Density-matrix bounds for HPO as O–P–H bends, (6e, 6o)

The model geometry is Cs, with these bond lengths in Å: P–O 1.50; P–H 1.48. Angle: H–P–O 105°. From there the angle O–P–H is set to θ = 90°, 105°, 120°, 135°, 150°, 165° and 180°. At each point H is the Coulomb Hamiltonian of 6 electrons in the 6 natural orbitals of a ¹A′ CASSCF/cc-pVDZ solution, with 9 inner orbitals (8 a′, 1 a″) kept full. This finite model is defined by its integrals in double precision, and its lower bounds say nothing about the continuum.

Orbitals at 105° (Cs labels; main atomic weights):
1 (a′): σ(P–H); P 3p 42%, H 1s 33%
2 (a′): σ(P–O, P–H); O 2p 52%, P 3p 25%
3 (a″): π(P–O); O 2p 67%, P 3p 32%
4 (a″): π*(P–O); P 3p 62%, O 2p 32%
5 (a′): σ*(P–O, P–H); P 3p 35%, H 1s 20%, P 3s 16%
6 (a′): σ*(P–O, P–H); P 3p 50%, H 1s 24%, non-valence 15%

E(θ) is H's lowest singlet eigenvalue, in millihartree (mEh) from −416.137 hartree. The correlation energy will mean its depth below the restricted Hartree–Fock solution of H that is reached from Φ, the closed-shell determinant of these orbitals with most weight in that state. How do the lower bounds hold up along this path, and do MP2 or coupled cluster fall below them?

Energy bounds are rounded outwards (lower ones down, upper ones up), and MP2, CCSD and CCSD(T) energies towards E. The bounds' gaps, and the percentages that follow, come from the printed numbers.

⟨H⟩ is linear in the one- and two-electron density matrices (the moments), so its minimum under conditions that every state obeys is a lower bound, here certified in interval arithmetic. The minimizing moments are called the optimum. With annihilators a, occupations n = a†a and their total N, ⟨B†B⟩ ≥ 0 for any linear combination B of monomials aa (D), a†a† (Q) or a†a (G). For aaa (T1) or a†aa (T2), the three-electron terms cancel in ⟨B†B + BB†⟩ ≥ 0. The moments are spin-invariant, and obey the sum rules ⟨X(N − 6)⟩ = ⟨XS_z⟩ = 0 for X = 1 or a†a.

Full CI gives the trial state Ψ (¹A′), which is numerically exact, so the gaps below are the lower bounds' own slack.
θ | natural occupations | weight of Φ | correlation energy | E ≤
90° | 1.98 1.97 1.92 0.08 0.03 0.03 | 0.93 | 93.8 | −84.500
105° | 1.98 1.97 1.92 0.08 0.03 0.02 | 0.94 | 92.1 | −92.335
120° | 1.98 1.97 1.92 0.08 0.04 0.02 | 0.94 | 93.1 | −82.545
135° | 1.97 1.96 1.93 0.07 0.05 0.02 | 0.93 | 96.7 | −58.014
150° | 1.97 1.95 1.92 0.08 0.06 0.02 | 0.92 | 102 | −20.237
165° | 1.96 1.94 1.92 0.08 0.08 0.02 | 0.91 | 110 | 29.633
180° | 1.95 1.92 1.89 0.14 0.08 0.02 | 0.89 | 120 | 89.005

Lower bounds, with each gap as a share of the correlation energy:
θ | DQ | DQG | DQG+T1 | DQG+T1+T2
90° | −283.9 (213%) | −87.87 (3.6%) | −85.822 (1.4%) | −84.672 (0.18%)
105° | −278.0 (202%) | −95.53 (3.5%) | −93.646 (1.4%) | −92.497 (0.18%)
120° | −274.1 (206%) | −86.03 (3.7%) | −84.120 (1.7%) | −82.779 (0.25%)
135° | −268 (217%) | −62.12 (4.2%) | −59.947 (2.0%) | −58.360 (0.36%)
150° | −251 (226%) | −25.02 (4.7%) | −22.59 (2.3%) | −20.732 (0.49%)
165° | −223 (230%) | 24.04 (5.1%) | 26.80 (2.6%) | 28.945 (0.63%)
180° | −192 (234%) | 82.24 (5.6%) | 85.66 (2.8%) | 88.213 (0.66%)
mean seconds | 0.05 | 0.09 | 0.2 | 0.7

Next is the DQG optimum, uncertified. An eigenvalue is the least value of a condition's mean square over B with coefficients of norm 1 (– if above −10⁻⁵).
θ | DQG gap | largest difference from Ψ's occupations | T1 eigenvalue | T2 eigenvalue | gap closed by T1
90° | 3.37 | 0.0072 | −0.0036 | −0.0052 | 61%
105° | 3.195 | 0.0070 | −0.0036 | −0.0056 | 59%
120° | 3.485 | 0.0073 | −0.0054 | −0.010 | 55%
135° | 4.106 | 0.0087 | −0.0059 | −0.0096 | 53%
150° | 4.783 | 0.010 | −0.0070 | −0.011 | 51%
165° | 5.593 | 0.011 | −0.0077 | −0.013 | 49%
180° | 6.765 | 0.012 | −0.0098 | −0.015 | 51%

At 105°, Ψ has the leading weights |222000⟩ 0.937, |220200⟩ 0.031, |211110⟩ 0.0074 (digits are occupations of that point's natural orbitals, in order). The DQG optimum violates T1, for example on orbitals 1 [σ(P–H)], 2 [σ(P–O, P–H)] and 5, 6 [σ*(P–O, P–H)]. Take B₁ = a₆↑a₁↓a₁↑ and B₂ = a₅↑a₂↑a₁↓ (braces are anticommutators).
rounded mean of | Ψ | DQG
{B₁†, B₁} = n₁↑n₁↓n₆↑ + (1−n₁↑)(1−n₁↓)(1−n₆↑) = 1 − n₁↑ − n₁↓ − n₆↑ + n₁↑n₁↓ + n₁↑n₆↑ + n₁↓n₆↑ | 0.0072 | 0.0089
{B₂†, B₂} = n₁↓n₂↑n₅↑ + (1−n₁↓)(1−n₂↑)(1−n₅↑) | 0.0050 | 0.0029
{B₁†, B₂} = −[n₁↓ + (1−n₁↓)]a†₁↑a†₆↑a₅↑a₂↑ = −a†₁↑a†₆↑a₅↑a₂↑ | 0.0056 | 0.0059
In the last column the cross term's size exceeds the Cauchy–Schwarz limit √(0.0089×0.0029) = 0.0051. For B = B₁ − 2B₂, ⟨B†B + BB†⟩ = 0.0089 + 4×0.0029 − 4×0.0059 = −0.0031, against 0.0048 in Ψ. Alone, this 2×2 block gives E ≥ −95.50, closing 0.9% of the gap.

That optimum also violates T2, for example on orbitals 1 [σ(P–H)], 2 [σ(P–O, P–H)], 4 [π*(P–O)] and 5, 6 [σ*(P–O, P–H)]. Take B₁ = a†₄↓a₆↑a₁↑ and B₂ = a†₄↓a₅↑a₂↑.
rounded mean of | Ψ | DQG
{B₁†, B₁} = n₁↑(1−n₄↓)n₆↑ + (1−n₁↑)n₄↓(1−n₆↑) = n₄↓ − n₁↑n₄↓ + n₁↑n₆↑ − n₄↓n₆↑ | 0.0053 | 0.0076
{B₂†, B₂} = n₂↑(1−n₄↓)n₅↑ + (1−n₂↑)n₄↓(1−n₅↑) | 0.0067 | 0.0037
{B₁†, B₂} = [(1−n₄↓) + n₄↓]a†₁↑a†₆↑a₅↑a₂↑ = a†₁↑a†₆↑a₅↑a₂↑ | −0.0056 | −0.0059
In the last column the cross term's size exceeds the Cauchy–Schwarz limit √(0.0076×0.0037) = 0.0053. For B = 2B₁ + 3B₂, ⟨B†B + BB†⟩ = 4×0.0076 + 9×0.0037 − 12×0.0059 = −0.0071, against 0.0143 in Ψ. Alone, this 2×2 block gives E ≥ −95.51, closing 0.6% of the gap.

At 180°, where the DQG gap is largest in mEh, Ψ has the leading weights |222000⟩ 0.885, |220200⟩ 0.043, |202020⟩ 0.024. The DQG optimum violates T2, for example on orbitals 2 [π(P–O)], 4 [σ*(P–O, P–H)] and 5 [π*(P–O)]. For B = a†₄↓a₅↑a₂↑, {B†, B} = n₂↑(1−n₄↓)n₅↑ + (1−n₂↑)n₄↓(1−n₅↑) = n₄↓ − n₂↑n₄↓ + n₂↑n₅↑ − n₄↓n₅↑ has the mean 0.001 in Ψ, but −0.004 in that optimum. Alone, this inequality gives E ≥ 82.45, closing 3.1% of the gap.

That optimum also violates T1, for example on orbitals 1 [mixed], 4 [σ*(P–O, P–H)] and 6 [partly outer]. For B = a₆↑a₄↑a₁↑, {B†, B} = n₁↑n₄↑n₆↑ + (1−n₁↑)(1−n₄↑)(1−n₆↑) = 1 − n₁↑ − n₄↑ − n₆↑ + n₁↑n₄↑ + n₁↑n₆↑ + n₄↑n₆↑ has the mean 0.002 in Ψ, but −0.003 in that optimum. Alone, this inequality gives E ≥ 82.42, closing 2.7% of the gap.

MP2, CCSD (iterated from the CISD amplitudes) and CCSD(T) are floating-point values for the same H, on the restricted Hartree–Fock solution that Φ relaxes to.
θ | HOMO–LUMO gap (hartree) | MP2 | CCSD | CCSD(T)
90° | 0.68 | −66.0 | −83.90 | −84.07
105° | 0.70 | −74.1 | −91.72 | −91.92
120° | 0.71 | −64.2 | −81.72 | −82.08
135° | 0.72 | −39.3 | −56.82 | −57.45
150° | 0.72 | −0.5 | −18.57 | −19.54
165° | 0.67 | 51.3 | 31.9 | 30.50
180° | 0.53 | 116.5 | 92.2 | 90.09
All the values shown lie above the upper bounds, and so above E.

One point's lower bound and another's upper bound enclose E(180°) − E(105°), which the trial energies put at 181.34.
conditions | at least | at most | width over that
DQG | 82.24 − (−92.335) = 174.575 | 89.005 − (−95.53) = 184.535 | 5.5%
DQG+T1 | 85.66 − (−92.335) = 177.995 | 89.005 − (−93.646) = 182.651 | 2.6%
DQG+T1+T2 | 88.213 − (−92.335) = 180.548 | 89.005 − (−92.497) = 181.502 | 0.53%
DQG proves that 105° is the lowest of these points in this orbital space, whereas DQ cannot rule out 90°, 120°, 135°, 150°, 165° or 180°.